Ising model on the fcc lattice, with J₁, J₂, J₃, J₄ and J₆

The infinite fcc lattice consists of the integer points (x, y, z) with x + y + z even, with metric R² = x² + y² + z². Each site has a spin σ = ±1, and H = Σ J σᵢσⱼ, counting each pair once, with couplings labelled by symmetry class.

class | R² | example | pairs per site
1 | 2 | (0,0,0) to (1,1,0) | 6
2 | 4 | (0,0,0) to (2,0,0) | 3
3 | 6 | (0,0,0) to (2,1,1) | 12
4 | 8 | (0,0,0) to (2,2,0) | 6
6 | 12 | (0,0,0) to (2,2,2) | 4

Bound the ground-state energy per site, E₀, for (J₁, J₂, J₃, J₄, J₆) = (3, 1, −1, 2, 2), (4, 2, 1, −1, 1), (5, 3, −3, 2, −4) and (4, 2, 1, 1, −1).

With spatial averages C = ⟨σᵢσⱼ⟩, the energy per site is E = 6J₁C₁ + 3J₂C₂ + 12J₃C₃ + 6J₄C₄ + 4J₆C₆. An inequality that holds in every state of a small cluster can be averaged over all the cluster's symmetry images. That makes it a linear constraint on these moments in any configuration, periodic or not. Below, a, b, c, … are the values on a cluster's sites, in order, and brackets give the classes of their pairs. Each step adds a constraint that the last optimum violates, and minimizes E again. The steps were picked from a wider search, with the final certificate known.

For (3, 1, −1, 2, 2), E = 18C₁ + 3C₂ − 12C₃ + 12C₄ + 8C₆. Term by term, E ≥ −53 at the moments (C₁, C₂, C₃, C₄, C₆) = (−1, −1, 1, −1, −1).
On the triangle a (0,0,0), b (2,2,0), c (1,1,2) [ac, bc in class 3; ab in 4], ⟨(a+b−c)²⟩ = 3 − 4C₃ + 2C₄ ≥ 1, as the sum is odd, so L₁ = 1 − 2C₃ + C₄ ≥ 0. It was −2 at the last optimum; now linear programming gives E ≥ −41 at (−1, −1, 0, −1, −1).
On the equilateral triangle a (0,0,0), b (1,1,0), c (1,0,1) [all pairs in class 1], (a+b+c)² ≥ 1 gives L₂ = 1 + 3C₁ ≥ 0. It was −2; now E ≥ −29 at (−1/3, −1, 0, −1, −1).
On (0,0,0), (2,2,0), (0,0,2) [ac in 2; ab in 4; bc in 6], (a+b+c)² ≥ 1 gives L₃ = 1 + C₂ + C₄ + C₆ ≥ 0. It was −2; now E ≥ −23 at (−1/3, 1, 0, −1, −1).
On (0,0,0), (2,0,0), (0,2,0) [ab, ac in 2; bc in 4], (b+c−a)² ≥ 1 gives L₄ = 1 − 2C₂ + C₄ ≥ 0. It was −2; now E ≥ −21 at (−1/3, 1/3, 1/3, −1/3, −1).
The certificate is E + 21 = 6L₁ + 6L₂ + 5L₃ + L₄ + 3(1 + C₆), in which no term is negative. From above, a search of periodic cells suggests σ = −1 only where 2x + z ≡ 0, 1 mod 4 (4-site cell, chalcopyrite-like order). Per cell 16 of 24, 4 of 12, 16 of 48, 16 of 24 and 16 of 16 pairs are antiparallel, which matches the optimum, so E₀ = −21.
Relative to the ordering energy (a uniformly random configuration’s energy minus this one’s), 21, the gap went 152%, 95%, 38%, 9.5%, 0, and dropping one constraint reopens it to 43% (L₁), 57% (L₂), 38% (L₃) or 9.5% (L₄). For general couplings the multipliers are −6J₃ on L₁, 2J₁ on L₂, J₂ + 4J₃ + 4J₄ on L₃, 2J₃ + 2J₄ − J₂ on L₄ and 4J₆ − J₂ − 4J₃ − 4J₄ on (1 + C₆). Varying J₄ alone, the proof holds for 3/2 ≤ J₄ ≤ 11/4.

For (4, 2, 1, −1, 1), E = 24C₁ + 6C₂ + 12C₃ − 6C₄ + 4C₆. With L₁ to L₄, E ≥ −36 at (−1/3, −1, −1, 1, −1).
On (0,0,0), (2,0,0), (1,2,1) [ab in 2; ac, bc in 3], (a+b+c)² ≥ 1 gives L₅ = 1 + C₂ + 2C₃ ≥ 0. It was −2; now E ≥ −24 at (−1/3, −1, 0, 1, −1).
On (0,0,0), (1,1,0), (2,2,2) [ab in 1; bc in 3; ac in 6], (a+b+c)² ≥ 1 gives L₆ = 1 + C₁ + C₃ + C₆ ≥ 0. It was −1/3; now E ≥ −68/3 at (−1/3, −1, 0, 1, −2/3).
On (0,0,0), (2,0,0), (1,1,0) [ac, bc in 1; ab in 2], (a+b+c)² ≥ 1 gives L₇ = 1 + 2C₁ + C₂ ≥ 0. It was −2/3; now E ≥ −64/3 at (−1/3, −1/3, −1/3, 1, −1/3).
On a (2,1,−1), b (0,0,0), c (0,2,0), d (1,0,1), e (2,1,1) [bd, de in 1; ae, bc in 2; ab, ac, ad, be, cd, ce in 3], ⟨(a+b+c+d+e)²⟩ = 5 + 4C₁ + 4C₂ + 12C₃ ≥ 1, so L₈ = 1 + C₁ + C₂ + 3C₃ ≥ 0. It was −2/3; now E ≥ −176/9 at (−1/3, −1/3, −1/9, 1, −5/9).
On the sites of L₃, (b+c−a)² ≥ 1 gives L₉ = 1 − C₂ − C₄ + C₆ ≥ 0. It was −2/9; now E ≥ −56/3 at (−1/3, −1/3, −1/9, 1, −1/3).
On a (1,−1,0), b (0,0,0), c (2,0,0), d (1,1,0), e (1,0,1) [ab, ac, ae, bd, be, cd, ce, de in 1; ad, bc in 2], ⟨(a+b+c+d+e)²⟩ = 5 + 16C₁ + 4C₂ ≥ 1, so L₁₀ = 1 + 4C₁ + C₂ ≥ 0. It was −2/3; now E ≥ −16 at (0, −1, 0, 1, −1).
The certificate is E + 16 = 4L₈ + 3L₉ + 5L₁₀ + 3(1 − C₄) + (1 + C₆). Take σ = −1 only where x + y − z ≡ 0 mod 4 (2-site cell, L1₁ order). Per cell 6 of 12, 6 of 6, 12 of 24, 0 of 12 and 8 of 8 pairs are antiparallel, which matches the optimum, so E₀ = −16.
Relative to the ordering energy, 16, the gap went 125%, 50%, 42%, 33%, 22%, 17%, 0, and dropping one constraint reopens it to 17% (L₈), 8.3% (L₉) or 17% (L₁₀). The simpler choice of σ = +1 everywhere has moments (1, 1, 1, 1, 1), so the certificate's nonzero terms are L₈ = 6, L₁₀ = 6 and 1 + C₆ = 2, and it lies 4·6 + 5·6 + 2 = 56 above the lower bound.

For (5, 3, −3, 2, −4), E = 30C₁ + 9C₂ − 36C₃ + 12C₄ − 16C₆. With L₁ to L₁₀, E ≥ −49 at (0, −1, 1, 1, 1).
On the sites of L₆, (a+b−c)² ≥ 1 gives L₁₁ = 1 + C₁ − C₃ − C₆ ≥ 0. It was −1; now E ≥ −37 at (0, −1, 0, −1, 1).
On the centred square a (0,0,0), b (2,0,0), c (1,1,0), d (0,2,0), e (2,2,0) [ac, bc, cd, ce in 1; ab, ad, be, de in 2; ae, bd in 4], ⟨(a+b+c+d+e)²⟩ = 5 + 8C₁ + 8C₂ + 4C₄ ≥ 1, so L₁₂ = 1 + 2C₁ + 2C₂ + C₄ ≥ 0. It was −2; now E ≥ −33 at (0, −1, 1, 1, 0).
On a (0,0,0), b (1,1,0), c (1,0,1), d (0,1,1), e (2,2,2) [ab, ac, ad, bc, bd, cd in 1; be, ce, de in 3; ae in 6], ⟨(a+b+c+d−e)²⟩ = 5 + 12C₁ − 6C₃ − 2C₆ ≥ 1, so L₁₃ = 2 + 6C₁ − 3C₃ − C₆ ≥ 0. It was −1; now E ≥ −221/7 at (1/7, −1, 6/7, 5/7, 2/7).
On a (0,0,0), b (2,0,0), c (0,2,0), d (2,1,1), e (1,2,1), f (0,0,2), g (1,1,2), k (2,2,2), add these lines, whose means follow the arrows:
  de + dg + dk + eg + ek + gk − (bd + ce + fg) → 3C₁
  2(ab + ac + af) → 6C₂
  −(be + bg + cd + cg + df + ef) − 2(ad + ae + ag) → −12C₃
  bc + bf + cf − (bk + ck + fk) → 0, in class 4
  −2ak → −2C₆
Over 2⁸ states the least sum is −5, so L₁₄ = 5 + 3C₁ + 6C₂ − 12C₃ − 2C₆ ≥ 0. It was −80/7; now E ≥ −89/3 at (−1/9, −1/9, 2/9, −5/9, 2/3).
On a (0,0,0), b (1,1,0), c (2,2,0), d (0,0,2), e (2,2,2), add:
  ab + bc → 2C₁
  −(ad + ce) → −2C₂
  −(bd + be) → −2C₃
  ac + de → 2C₄
  −(ae + cd) → −2C₆
Over 2⁵ states the least sum is −2, so L₁₅ = 1 + C₁ − C₂ − C₃ + C₄ − C₆ ≥ 0. It was −4/9; now E ≥ −181/7 at (−1/7, −5/21, 1/7, −5/21, 5/7).
The certificate is E + 181/7 = (39/14)L₁₁ + (24/7)L₁₂ + (15/14)L₁₃ + (25/14)L₁₄ + (60/7)L₁₅. Take σ = +1 only at (1,0,−5), (1,1,−2), (0,1,−1), (−4,0,0), (0,0,0), (2,0,0), (−5,1,0), (−1,1,0), (3,1,0), (−4,2,0), (−5,0,1), (−1,0,1), (−2,1,1), (2,1,1), (1,2,1), (1,1,2), (3,0,3), (0,1,3), (2,0,4), (1,0,5), (0,0,6), (1,1,6), (3,1,6), (0,1,7), with periods (2,2,−2), (−2,2,2), (7,2,7) (56-site cell). Per cell 184 of 336, 104 of 168, 288 of 672, 208 of 336 and 32 of 224 pairs are antiparallel, and the moments are (−2/21, −5/21, 1/7, −5/21, 5/7), so −181/7 ≤ E₀ ≤ −171/7. The gap, (39/14)·(1/21) + (24/7)·(2/21) + (15/14)·(2/7) + (25/14)·(1/7) + (60/7)·(1/21) = 10/7, comes from L₁₁ = 1/21, L₁₂ = 2/21, L₁₃ = 2/7, L₁₄ = 1/7 and L₁₅ = 1/21. The search did not close it.
Relative to the ordering energy, 171/7, the gap went 101%, 51%, 35%, 29%, 21%, 5.8%, and dropping one constraint widens it to 8.1% (L₁₁), 20% (L₁₂), 7.3% (L₁₃), 29% (L₁₄) or 21% (L₁₅). The simpler choice of σ = −1 only where x − z ≡ 0, 1 mod 4 (4-site cell) has moments (0, −1/3, 0, −1/3, 1), so the certificate's nonzero terms are L₁₃ = 1 and L₁₄ = 1, and it lies (15/14)·1 + (25/14)·1 = 20/7 above the lower bound.

For (4, 2, 1, 1, −1), E = 24C₁ + 6C₂ + 12C₃ + 6C₄ − 4C₆. With L₁ to L₁₅, E ≥ −100/7 at (−2/7, 1/7, −2/7, −5/7, 1/7).
On a (1,0,−1), b (0,1,−1), c (2,1,−1), d (1,2,−1), e (0,0,0), f (2,0,0), g (1,1,0), k (0,2,0), l (2,2,0), m (1,0,1), o (0,1,1), p (2,1,1), r (1,2,1) [ab, ac, ae, af, ag, bd, be, bg, bk, cd, cf, cg, cl, dg, dk, dl, eg, em, eo, fg, fm, fp, gk, gl, gm, go, gp, gr, ko, kr, lp, lr, mo, mp, or, pr in 1; ad, am, bc, bo, cp, dr, ef, ek, fl, kl, mr, op in 2; ak, al, ao, ap, bf, bl, bm, br, ce, ck, cm, cr, de, df, do, dp, ep, er, fo, fr, km, kp, lm, lo in 3; ar, bp, co, dm, el, fk in 4], ⟨(a+b+c+d+e+f+g+k+l+m+o+p+r)²⟩ = 13 + 72C₁ + 24C₂ + 48C₃ + 12C₄ ≥ 1, so L₁₆ = 1 + 6C₁ + 2C₂ + 4C₃ + C₄ ≥ 0. It was −16/7; now E ≥ −8 at (0, −1/3, 0, −1/3, 1).
The certificate is E + 8 = (1/2)L₁₂ + 2L₁₅ + (7/2)L₁₆ + 2(1 − C₆). Take σ = −1 only where x − z ≡ 0, 1 mod 4 (4-site cell). Per cell 12 of 24, 8 of 12, 24 of 48, 16 of 24 and 0 of 16 pairs are antiparallel, which matches the optimum, so E₀ = −8.
Relative to the ordering energy, 8, the gap went 79%, 0, and dropping one constraint reopens it to 5.6% (L₁₂), 25% (L₁₅) or 79% (L₁₆). For general couplings the multipliers are 3J₁ − 6J₃ − 6J₄ on L₁₁, (5J₂ + 10J₄ − 3J₁ − 6J₃)/4 on L₁₂, 4J₄ − J₂ on L₁₅, (3J₁ − J₂ + 6J₃ − 2J₄)/4 on L₁₆ and J₂ + 6J₃ + 2J₄ − 3J₁ − 4J₆ on (1 − C₆). Varying J₂ alone, the proof holds for 8/5 ≤ J₂ ≤ 4.

The searches whose results were kept took 3 s.